The best order of 9 unequal ions in a linear harmonic trap

9 classical particles move on the x axis: 2 of kind A (charge q = 1, trap energy x²), 5 of kind B (charge q = 2, trap energy 2x²), 1 of kind C (charge q = 3, trap energy 0.5x²) and 1 of kind D (charge q = 4, trap energy x²). A pair at distance r adds qq′/r. Find the order in the ground state, and enclose its energy E₀.

Bounds, including the cost of other orders, are rounded outwards (lower ones down, upper ones up), and the closest rival's energy down and its slack up. Percentages come from the printed bounds.

Clusters first. Write each trap energy as kx²/2. The k total 27, so Lagrange's identity bounds the trap energy below by Σ_pairs kk′r²/54, and each pair can be minimized alone.
pair | number | energy | best r | minimum
AA | 1 | (2/27)r² + 1/r | 1.89 | 0.7937
AB | 10 | (4/27)r² + 2/r | 1.89 | 1.5874
AC | 2 | (1/27)r² + 3/r | 3.434 | 1.3104
AD | 2 | (2/27)r² + 4/r | 3 | 2.0000
BB | 10 | (8/27)r² + 4/r | 1.89 | 3.1748
BC | 5 | (2/27)r² + 6/r | 3.434 | 2.6207
BD | 5 | (4/27)r² + 8/r | 3 | 4.0000
CD | 1 | (1/27)r² + 12/r | 5.451 | 3.3019
So E₀ ≥ 91.44. The sum of a triple's three such pair energies has the minimum (certified as below) ABA 4.327 (×5), AAC 3.575 (×1), AAD 5.074 (×1), ABB 6.976 (×20), ABC 5.727 (×10), ABD 7.964 (×10), CAD 6.656 (×2), BBB 10.627 (×10), BBC 8.766 (×10), BBD 11.815 (×10), CBD 9.983 (×5). Each pair lies in 7 triples, and dividing the total by 7 gives E₀ ≥ 97.43. The 126 clusters of 4, divided by 21, give 102.05. The 126 clusters of 5, divided by 35, give 105.80.

In a fixed order each pair energy is convex in x′ − x, so it lies above its tangent at trial positions, a constant force qq′/r². The particles then decouple. With G the net force on one from the others, minimizing kx²/2 − Gx gives E ≥ E_trial − Σ (kx − G)²/(2k) for that whole order. Take CABBBBBAD at −3.95, −2.28, −1.55, −0.8, −0.11, 0.58, 1.31, 2.01, 3.39. For each later particle, a row gives the distance, the pair energy and the force on that particle.
C₁ | 1.67, 1.7964, 1.076 | 2.4, 2.5, 1.042 | 3.15, 1.9048, 0.605 | 3.84, 1.5625, 0.407 | 4.53, 1.3245, 0.292 | 5.26, 1.1407, 0.217 | 5.96, 0.5034, 0.084 | 7.34, 1.6349, 0.223
A₂ | 0.73, 2.7397, 3.753 | 1.48, 1.3514, 0.913 | 2.17, 0.9217, 0.425 | 2.86, 0.6993, 0.245 | 3.59, 0.5571, 0.155 | 4.29, 0.2331, 0.054 | 5.67, 0.7055, 0.124
B₃ | 0.75, 5.3333, 7.111 | 1.44, 2.7778, 1.929 | 2.13, 1.8779, 0.882 | 2.86, 1.3986, 0.489 | 3.56, 0.5618, 0.158 | 4.94, 1.6194, 0.328
B₄ | 0.69, 5.7971, 8.402 | 1.38, 2.8986, 2.1 | 2.11, 1.8957, 0.898 | 2.81, 0.7117, 0.253 | 4.19, 1.9093, 0.456
B₅ | 0.69, 5.7971, 8.402 | 1.42, 2.8169, 1.984 | 2.12, 0.9434, 0.445 | 3.5, 2.2857, 0.653
B₆ | 0.73, 5.4795, 7.506 | 1.43, 1.3986, 0.978 | 2.81, 2.847, 1.013
B₇ | 0.7, 2.8571, 4.082 | 2.08, 3.8462, 1.849
A₈ | 1.38, 2.8986, 2.1
particle | G | kx | slack
C₁ | −3.946 | −3.95 | 8.0×10⁻⁶
A₂ | −4.593 | −4.56 | 0.00027
B₃ | −6.102 | −6.2 | 0.0012
B₄ | −3.48 | −3.2 | 0.0098
B₅ | −0.321 | −0.44 | 0.0018
B₆ | 2.424 | 2.32 | 0.0014
B₇ | 5.318 | 5.24 | 0.00076
A₈ | 3.954 | 4.02 | 0.0011
D₉ | 6.746 | 6.78 | 0.00029
The rows' pair energies sum to 12.3672 + 7.2078 + 13.5688 + 13.2124 + 11.8431 + 9.7251 + 6.7033 + 2.8986, and the trap adds 38.7461. The minimum for CABBBBBAD is therefore in [116.255, 116.273].

trial for CABBBBBAD | lower | upper | gap/E₀
equal spacing 0.9 from −3.8, matched to the equilibrium | 86 | 123 | 32%
equilibrium rounded to 0.1 | 115.58 | 116.34 | 0.65%
equilibrium rounded to 0.01 | 116.255 | 116.273 | 0.015%
equilibrium rounded to 0.001 | 116.27081 | 116.27101 | 0.00017%
Measured from the final upper bound, the cluster bounds leave 21%, 16%, 12% and 9.0%.

The closest rival, CAABBBBBD, taken at −3.97, −2.34, −1.77, −1.15, −0.44, 0.25, 0.96, 1.74, 3.36, has the unbalanced forces −0.006, 0.04, −0.169, 0.223, 0.023, 0.004, −0.23, 0.155, −0.01, so it can't go below its energy less its slack, 116.481 − 0.024 = 116.457. Certifying all 756 orders (up to reflection) at their equilibria, in interval arithmetic, took 2.8 s. The table has the lowest 14 and the highest two.
rank | order | spacings | E, at least
1 | CABBBBBAD | 1.67, 0.73, 0.75, 0.70, 0.69, 0.73, 0.70, 1.38 | 116.27098
2 | CAABBBBBD | 1.63, 0.57, 0.63, 0.71, 0.69, 0.71, 0.79, 1.62 | 116.480
3 | CBBBBBAAD | 1.93, 0.81, 0.72, 0.69, 0.70, 0.61, 0.54, 1.35 | 116.624
4 | CABBBBABD | 1.67, 0.73, 0.74, 0.69, 0.69, 0.58, 0.63, 1.60 | 116.626
5 | CBABBBBAD | 1.91, 0.65, 0.59, 0.69, 0.69, 0.73, 0.69, 1.38 | 116.665
6 | CABABBBBD | 1.66, 0.72, 0.59, 0.56, 0.68, 0.70, 0.79, 1.62 | 116.689
7 | CABBBABBD | 1.67, 0.73, 0.74, 0.69, 0.55, 0.56, 0.78, 1.61 | 116.759
8 | CABBABBBD | 1.66, 0.73, 0.74, 0.55, 0.54, 0.70, 0.78, 1.61 | 116.776
9 | CBBBBABAD | 1.93, 0.81, 0.71, 0.68, 0.56, 0.58, 0.69, 1.37 | 116.800
10 | CBBABBBAD | 1.92, 0.80, 0.57, 0.55, 0.68, 0.73, 0.69, 1.38 | 116.824
11 | CBBBABBAD | 1.93, 0.81, 0.71, 0.55, 0.55, 0.72, 0.69, 1.37 | 116.863
12 | CBABBBABD | 1.91, 0.65, 0.59, 0.69, 0.68, 0.58, 0.63, 1.60 | 117.021
13 | CBAABBBBD | 1.90, 0.63, 0.45, 0.55, 0.68, 0.70, 0.79, 1.61 | 117.136
14 | CBABBABBD | 1.91, 0.65, 0.59, 0.68, 0.55, 0.56, 0.78, 1.61 | 117.157
755 | BBAADCBBB | 0.78, 0.53, 0.40, 0.65, 0.95, 0.72, 0.67, 0.79 | 156.57
756 | BBAACDBBB | 0.78, 0.52, 0.39, 0.57, 0.95, 0.81, 0.68, 0.79 | 156.65
The first equilibrium's energy is at most 116.27099. So 116.27098 ≤ E₀ ≤ 116.27099, and the ground state is CABBBBBAD. Any inequivalent order costs at least 0.20 more, about 0.17% of E₀.